Two qubits with YY coupling, and one mode with rotating-wave coupling

With Pauli matrices X, Y, Z and an untruncated oscillator a, in units of a's quantum,
H = 0.25(Z₁ + Z₂) − 0.5Y₁Y₂ + a†a + [(0.8X₂ − 0.8iY₂)a† + h.c.].
Bound the ground energy E from below, by sums of squares and by constraints on the ground state's moments.

Bounds are rounded outwards (lower ones down, upper ones up). Gaps and percentages come from the printed numbers.

H is real and commutes with Z₁Z₂(−1)^(a†a). A Ritz state with up to 6 quanta gives E ≤ −1.53322149, which is S ≈ 0.826 below the uncoupled level at −0.707. Dropping the square A†A with A = 0.8X₂ − 0.8iY₂ + a leaves −1.28 + 0.25Z₁ − 1.03Z₂ − 0.5Y₁Y₂, so E ≥ −2.6542, a gap of 1.4 S.

Any other squares A†A may be dropped too, if what remains acts on the qubits alone. Letting A combine a, a† and qubit operators of the same symmetry gives −1.8845, closing 69% of that gap. Further terms in A, the best pair first, with the runners-up in brackets:
Z₂a and Z₂a†: −1.5442, 99% closed (in their place, the pair with Z₁Z₂a would reach about −1.7063 and that with X₁X₂a −1.8068).
iY₁X₂a and iY₁X₂a†: −1.53340, 99.98% closed (in their place, the pair with Y₁Y₂a would reach about −1.53340 and that with Z₁a −1.53657).

Pruned and rounded, such a certificate is H = R + Σ Qᵢⱼvᵢ†vⱼ, with Q positive semidefinite and given by its lower triangle:
v = (X₂, iY₂, iY₁Z₂, a, a†, Z₂a, Z₂a†, iY₁X₂a),
Q = [0.57; 0, 0.4; −0.14, −0.09, 0.07; 0.34, −0.32, 0, 0.51; 0.22, 0.16, −0.09, 0.01, 0.16; −0.13, 0.11, 0.01, −0.13, −0.01, 0.14; 0.19, 0.13, −0.08, 0.01, 0.13, −0.01, 0.12; 0.09, −0.09, 0, 0.15, 0, 0, 0, 0.07].
Expanding reproduces H's terms with oscillators, here up to adjoints:
X₂a: 0.34 + 0.22 + 0.11 + 0.13 = 0.8
iY₂a: 0.13 + 0.19 + 0.32 + 0.16 = 0.8
a†a: 0.51 + 0.16 + 0.14 + 0.12 + 0.07 = 1
iY₁a: 0.09 − 0.01 − 0.08 = 0
iY₁Z₂a: 0.09 − 0.09 = 0
a²: 0.01 − 0.01 = 0
Z₂a²: 0.01 − 0.01 = 0
Z₂a†a: −2·0.13 + 2·0.13 = 0
What remains is R = −1.32 + 0.25Z₁ − 0.01Z₂ − 0.22Y₁Y₂, whose lowest eigenvalue gives E ≥ −1.661. This short version closes 89% of the first gap.

Allowing every A that is linear in the oscillator is the same as minimizing ⟨H⟩ over moments of degree 2 with all ⟨A†A⟩ ≥ 0, and gives −1.53322178. An eigenstate also has ⟨[H, O]⟩ = 0.
A ground state has ⟨O†[H, O]⟩ ≥ 0 as well, since O cannot lower its energy. One case limits the fourth moment:
O = a²: ⟨1.6X₂a†²a − 1.6iY₂a†²a + 2a†²a²⟩ ≤ 0.

In the table O runs over the products whose commutator fits the degree, and ⟨Oᵢ†[H, Oⱼ]⟩ is a positive matrix. A row keeps the bound from a subset of its constraints if that came out higher.
constraints | moments | lower bound | gap/S | time
degree 2: squares | 27 | −1.53322178 | 3.5e-7 | 10 ms
and [H, O] | 27 | −1.53322160 | 1.3e-7 | 20 ms
and O†[H, O] | 27 | −1.53322153 | 4.8e-8 | 40 ms
degree 4: squares alone | 65 | −1.53322178 | 3.5e-7 | 20 ms
and O†[H, O] for O = a² | 65 | −1.53322165 | 1.9e-7 | 30 ms
and [H, O] | 65 | −1.53322153 | 4.8e-8 | 40 ms
and O†[H, O] | 65 | −1.53322153* | 4.8e-8 | 0.1 s
*Proved, but the solver was too inaccurate to tell whether these constraints give more.
Squares of degree 4 alone gain nothing, as their quartic terms cannot cancel. The solver's residuals are bounded with the ground state's ‖aᵏψ‖ ≤ 1.6ᵏ, which follows from taking those powers for O. Maximizing ⟨H⟩ under the last row's constraints gives E ≤ −1.5332212 with no trial state.

With ⟨H⟩ held below the Ritz bound, the sixth row encloses these moments of the equal mixture of ground states:
moment | first row's optimum (uncertified) | proved
⟨Z₁⟩ | −0.774 | [−0.7737, −0.7736]
⟨Z₂⟩ | 0.105 | [0.1050, 0.1051]
⟨Y₁Y₂⟩ | 0.591 | [0.5910, 0.5911]
⟨X₂a⟩ | −0.393 | [−0.3928, −0.3927]
⟨iY₂a⟩ | −0.562 | [−0.5624, −0.5623]
⟨a²⟩ | −0.136 | [−0.1358, −0.1357]
⟨a†a⟩ | 0.458 | [0.4575, 0.4576]